Bosons with attraction between neighbours on the diamond lattice at filling 1

Each site of the infinite diamond lattice holds any number of bosons, n = b†b. A site has 4 neighbours.
H = −Σ_⟨ij⟩ K_ij − (2/3) Σ_⟨ij⟩ n_i n_j + Σ u_i, with K_ij = b_i†b_j + h.c. and u = 10n(n − 1).
Bound e, the lowest energy per site at mean density ⟨n⟩ = 1.

Bounds and percentage ranges are rounded outwards (lower ends down, upper ends up). Gaps and other percentages come from the printed numbers.

Anderson's bound writes H as a sum of overlapping cluster Hamiltonians h, each at least its lowest level. Single bonds need no chemical potential here. Each h conserves N = Σ n, so small N can be diagonalized (levels at or near the minimum are rounded down, to certified floors). For the tail of large N, h is bounded by a sum of one-site floors, since ±K_ij ≤ n_i + n_j, and 2n_i n_j ≤ n_i² + n_j².
A bond has h = −K₁₂ − (2/3)n₁n₂ + ¼(u₁ + u₂). On |1, 1⟩, |2, 0⟩ (symmetrized) it is [−2/3, −2; −2, 5]. For N = 0…2 the lowest levels are 0, −1, −1.3015. For whole n the floor is (13/6)n² − 3.5n ≥ 3n − 13/3 on each end, so h ≥ 3N − 26/3, which is at least 0.3333 from N = 3 on. So e ≥ 2 × (−1.3015) ≥ −2.603.

For the star of bonds around a site, let h be 0.72u − 4.5n at the centre, plus the mean of 0.28u + 0.75n − 2K − (4/3)n n_centre over its 4 neighbours. For N = 0…9 the lowest levels are 0, −4.704, −5.177, −5.506, −5.692, −5.6977, −5, −4.056, −2.886, −1.453. For whole n the floor is (98/15)n² − 13.7n ≥ 1.6n − 263/30 on the centre and (8/15)n² − 1.0125n ≥ 1.6n − 371/120 on each of 4 tips, so h ≥ 1.6N − 317/15, which is at least −5.1334 from N = 10 on. The stars add up to H with u replaced by u − 3.75n, so e ≥ 3.75 − 5.6977 ≥ −1.948.

Trial states bound e from above. The best Gutzwiller product of one-site states that was found has probabilities P(0), P(1), … ≈ 0.041, 0.919, 0.040, <0.001, … with |⟨b⟩| = 0.47. From its unrounded amplitudes, on-site energy 0.815, neighbours' interaction −1.333 and hopping −0.882 give e ≤ −1.400. Products of clusters of 2 sites, holding 1/4 of the bonds, give −1.462. Those of 4 sites, holding 3/8 of the bonds, give −1.498. A pair gas starts from n = 1 everywhere, with energy −1.3333. Exciting a bond to (|2, 0⟩ + |0, 2⟩)/√2 costs Δ = 62/3, with matrix element τ = 2. Let ψ be the square root of a distribution that excites disjoint bonds with weight y² each, y = 0.091. As ψ ≥ 0 and no off-diagonal element of H is positive, other hops can be dropped, and a bond that is excited with probability w adds at most w(Δ − 2τ/y). The monomer–dimer recursion gives w ≥ 0.007831. With 2 bonds per site that adds at most −0.3647, so e ≤ −1.698.

In the table, a cluster's bonds first have equal weights within a class, each with its share of its ends. Then each u, n, K_ij and n_i n_j gets its own weight. The chemical potential is optimized for every entry. Sectors up to the listed N are certified one by one, on symmetric states, which hold the lowest level by Perron–Frobenius. A double star is a bond and every bond that touches it. Gaps from the reweighted bounds to −1.698 are relative to T = 0.688, the size of the retained hopping energy in the pair gas.
clusters | sites | N ≤ | states in the largest sector | e ≥ (equal) | e ≥ (reweighted) | gap | seconds
bonds | 2 | 24 | 13 | −2.603 | −2.603 | 132% | 0.06
stars | 5 | 9 | 71 | −2.013 | −1.948 | 36% | 0.09
hexagons | 6 | 11 | 392 | −2.089 | −2.089 | 57% | 0.2
double stars | 8 | 17 | 11514 | −1.960 | −1.864 | 24% | 6

Once averaged over the lattice's symmetries, a state has the same ⟨n⟩, ⟨u⟩ and ⟨K⟩ throughout each class, and reweighting exploits that. The optimum of the equally weighted double stars has these uncertified averages:
part | averages | its best share of the class's u or K
α: 2 sites of degree 4 | ⟨n⟩ = 1.00, ⟨u⟩ = 0.88 | 0.82
β: 6 sites of degree 1 | ⟨n⟩ = 1.00, ⟨u⟩ = 0.44 | 0.18
1 bond α–α | ⟨K⟩ = 0.48 | 0.32
6 bonds α–β | ⟨K⟩ = 0.71 | 0.68
After reweighting, ⟨u⟩ = 0.72 on sites and ⟨K⟩ = 0.64 on bonds. Leaving the weights of n, of u or of the bonds unoptimized gives −1.871, −1.944 or −1.909. With all weights free, also making equivalent sites agree on every P(n) up to n = 4 adds nothing visible. At the reweighted optimum (−1.864) the 8-site cluster has N = 8. Thus −1.864 ≤ e ≤ −1.698, and the Gutzwiller bound is too high by 43% to 68% of T.

With the hopping scaled by s, using reweighted stars:
s | e ≥ | Gutzwiller e ≤ | its largest |⟨b⟩|
1/4 | −1.361 | −1.333 | 0
1/2 | −1.456 | −1.333 | 0
3/4 | −1.644 | −1.333 | 0
5/4 | −2.380 | −1.747 | 0.67
3/2 | −2.930 | −2.267 | 0.76
2 | −4.288 | −3.587 | 0.85
As e is concave in s, the true hopping energy at s = 1 is at least (−2.93 + 1.698)/0.5 = −2.464 and at most (−1.698 + 1.456)/0.5 = −0.484.